Cutting a 16-site piece of the square lattice into fragments: lower bounds in the Hubbard model

The sites, with one orbital each, lie on a square grid:

 1   2
 3   4   5   6   7
     8   9  10  11  12
    13  14  15  16

The 22 nearest-neighbour bonds are 1–2, 3–4–5–6–7, 8–9–10–11–12, 13–14–15–16, 1–3, 2–4, 4–8, 5–9, 6–10, 7–11, 8–13, 9–14, 10–15 and 11–16. The Hamiltonian is H = −t Σ hᵢⱼ + Σ εᵢnᵢ + U Σ nᵢ↑nᵢ↓, where hᵢⱼ = Σσ (c†ᵢσ cⱼσ + h.c.) hops along a bond. Here t = 1 and U = 3, so energies are in units of t. The site energy εᵢ is −2 on site 4, and 0 elsewhere.

We bound E₀, the lowest energy of this finite lattice model with 14 electrons, using interacting pieces of at most six sites.

Bounds are rounded outwards (lower ones down, upper ones up, after a tiny safety margin that can shift even round values), unless marked “about”. Gaps and percentages come from the printed numbers.

From above, the best determinant found, which breaks spin symmetry with |n↑ − n↓| up to 0.73, gives −14.877 and a matrix-product state of bond dimension 200 gives E₀ ≤ −16.243, with a hopping energy of −18.8. For a lower bound, put xᵢ = nᵢ − 1 and qᵢ = xᵢ²/2. Since Σxᵢ = −2, the on-site terms equal 3Σqᵢ − 2x₄ − 5, and any multiple μ(Σxᵢ + 2) can be subtracted. If H is cut into pieces, E₀ is at least the sum of their lowest eigenvalues, each taken over all electron numbers N and spins S (Anderson's bound).

Start with the bonds. Each term is shared equally among those of the 22 pieces that contain it. Here μ = −2.4, which leaves a constant of −0.2. Like pieces share a row.

piece | how many | N, S | energy ≥
−h₁₂ + 1.5(q₁ + q₂) + 1.2(x₁ + x₂) | 2 | 1, 1/2 | −1.451
−h₂₄ + 1.5q₂ + 0.75q₄ + 1.2x₂ + 0.1x₄ | 2 | 2, 0 | −1.683
−h₄₅ + 0.75q₄ + q₅ + 0.1x₄ + 0.8x₅ | 2 | 2, 0 | −1.688
−h₅₆ + q₅ + q₆ + 0.8(x₅ + x₆) | 2 | 2, 0 | −1.562
−h₅₉ + q₅ + 0.75q₉ + 0.8x₅ + 0.6x₉ | 5 | 2, 0 | −1.617
−h₆₇ + q₆ + 1.5q₇ + 0.8x₆ + 1.2x₇ | 4 | 2, 0 | −1.492
−h₇,₁₁ + 1.5q₇ + 0.75q₁₁ + 1.2x₇ + 0.6x₁₁ | 2 | 2, 0 | −1.565
−h₉,₁₀ + 0.75(q₉ + q₁₀) + 0.6(x₉ + x₁₀) | 2 | 2, 0 | −1.660
−h₁₁,₁₂ + 0.75q₁₁ + 3q₁₂ + 0.6x₁₁ + 2.4x₁₂ | 1 | 1, 1/2 | −1.618

So E₀ ≥ −0.2 − 2×1.451 − 2×1.683 − 2×1.688 − 2×1.562 − 5×1.617 − 4×1.492 − 2×1.565 − 2×1.660 − 1.618 = −35.089. The pieces' ground states disagree: ⟨q₈⟩ is 0.181 in {8, 13} but 0.217 in {4, 8} (the symmetry-averaged trial state has 0.190). Moving a little of a term to the piece where it contributes the higher energy raises the sum.

The next table tunes the shares, then adds a free-electron piece that spans the whole graph (its minimum is −Σ|one-electron levels|), and then lets overlapping pieces trade terms Sᵢ·Sⱼ, xᵢxⱼ and longer hops that cancel in the sum. Each entry has its own tuned μ. A piece that lies inside a larger one is dropped. A linking piece is a bond that those rings miss, with its neighbours if that makes at most six.

pieces | how many | sites in each | equal | tuned | free piece | trades | gap/hopping energy | seconds
bonds | 22 | 2 | −35.07 | −34.51 | −21.43 | −21.43 | 28% | 2.4
stars (a site and its neighbours) | 15 | 3–5 | −22.36 | −20.26 | −19.49 | −19.14 | 15% | 5.6
connected triples | 45 | 3 | −26.70 | −25.73 | −20.58 | −20.20 | 21% | 13
squares with linking pieces | 8 | 4–5 | −20.14 | −19.52 | −19.03 | −18.88 | 14% | 1.8
fused squares (joined in pairs where they share a bond) with linking pieces | 9 | 4–6 | −19.49 | −18.37 | −18.24 | −17.82 | 8.4% | 35

For the fused squares with linking pieces, the three steps remove 34%, 4% and 13% of the equal shares' gap. Without the free piece, the tuned bonds and connected triples do worse than simply dropping U, which gives about −23.81.

Here is a whole certificate on the fused squares with linking pieces, with the shares from the column “tuned” rounded. Here μ = −0.9, which leaves a constant of −3.2. Two pieces are left with no terms. A piece's slack is its mean in the trial state less its bound.

piece | copies | N, S | energy ≥ | slack
−(h₁₂ + h₁₃ + h₂₄ + h₃₄) + 3(q₁ + q₂ + q₃) − 0.1q₄ + 0.9(x₁ + x₂ + x₃) − 0.3x₄ | 1 | 4, 0 | −2.900 | 0.378
−0.4h₄₅ − 0.2(h₄₈ + h₅₆) − 0.3h₅₉ − 0.1(h₆,₁₀ + h₈₉ + h₉,₁₀) + q₄ + 1.1q₅ + 0.2(q₆ + q₉) + 0.3q₈ + 0.1q₁₀ − 0.3x₄ + 0.3x₅ + 0.1(x₆ + x₈ + x₉) | 1 | 5, 1/2 | −1.017 | 0.228
−0.6(h₄₅ + h₈₉ + h₈,₁₃) − 0.8h₄₈ − 0.3h₅₉ − 0.2h₉,₁₄ − 0.4h₁₃,₁₄ + 2.1(q₄ + q₈) + 0.8q₅ + 0.3q₉ + 1.5q₁₃ + 0.5q₁₄ − 0.5x₄ + 0.2x₅ + 0.6x₈ + 0.1(x₉ + x₁₄) + 0.4x₁₃ | 1 | 6, 0 | −2.407 | 0.349
−0.8h₅₆ − 0.4(h₅₉ + h₇,₁₁) − h₆₇ − 0.9h₆,₁₀ − 0.3(h₉,₁₀ + h₁₀,₁₁) + 1.1q₅ + 2.8q₆ + 2.7q₇ + 0.9q₉ + 1.4q₁₀ + 0.4q₁₁ + 0.4x₅ + 0.8(x₆ + x₇) + 0.3(x₉ + x₁₀) + 0.1x₁₁ | 1 | 5, 1/2 | −2.705 | 0.468
−0.6(h₇,₁₁ + h₁₁,₁₆) − 0.4h₁₀,₁₁ − h₁₁,₁₂ + 0.3(q₇ + q₁₆) + 2.2q₁₁ + 3q₁₂ + 0.1(x₇ + x₁₆) + 0.7x₁₁ + 0.9x₁₂ | 1 | 4, 0 | −1.892 | 0.178
−0.3(h₈₉ + h₁₄,₁₅) − 0.4h₈,₁₃ − 0.2h₉,₁₀ − 0.5h₉,₁₄ − 0.1h₁₀,₁₅ − 0.6h₁₃,₁₄ + 0.6q₈ + 0.8q₉ + 0.3q₁₀ + 1.5q₁₃ + 1.7q₁₄ + 0.4q₁₅ + 0.2(x₈ + x₉ + x₁₀ + x₁₅) + 0.5(x₁₃ + x₁₄) | 1 | 4, 0 | −1.632 | 0.212
−0.4(h₉,₁₀ + h₁₁,₁₆) − 0.3(h₉,₁₄ + h₁₀,₁₁) − 0.9h₁₀,₁₅ − 0.7h₁₄,₁₅ − h₁₅,₁₆ + 0.8(q₉ + q₁₄) + 1.2q₁₀ + 0.4q₁₁ + 2.6q₁₅ + 2.7q₁₆ + 0.2x₉ + 0.4x₁₀ + 0.1x₁₁ + 0.3x₁₄ + 0.7x₁₅ + 0.8x₁₆ | 1 | 5, 1/2 | −2.719 | 0.416

So E₀ ≥ −3.2 − 2.900 − 1.017 − 2.407 − 2.705 − 1.892 − 1.632 − 2.719 = −18.472. The slacks add up to 2.229, which is this certificate's gap, and 21% of that lies in the piece on {5, 6, 7, 9, 10, 11}. The best entry in the table of all the cuts gives −17.82 ≤ E₀ ≤ −16.243.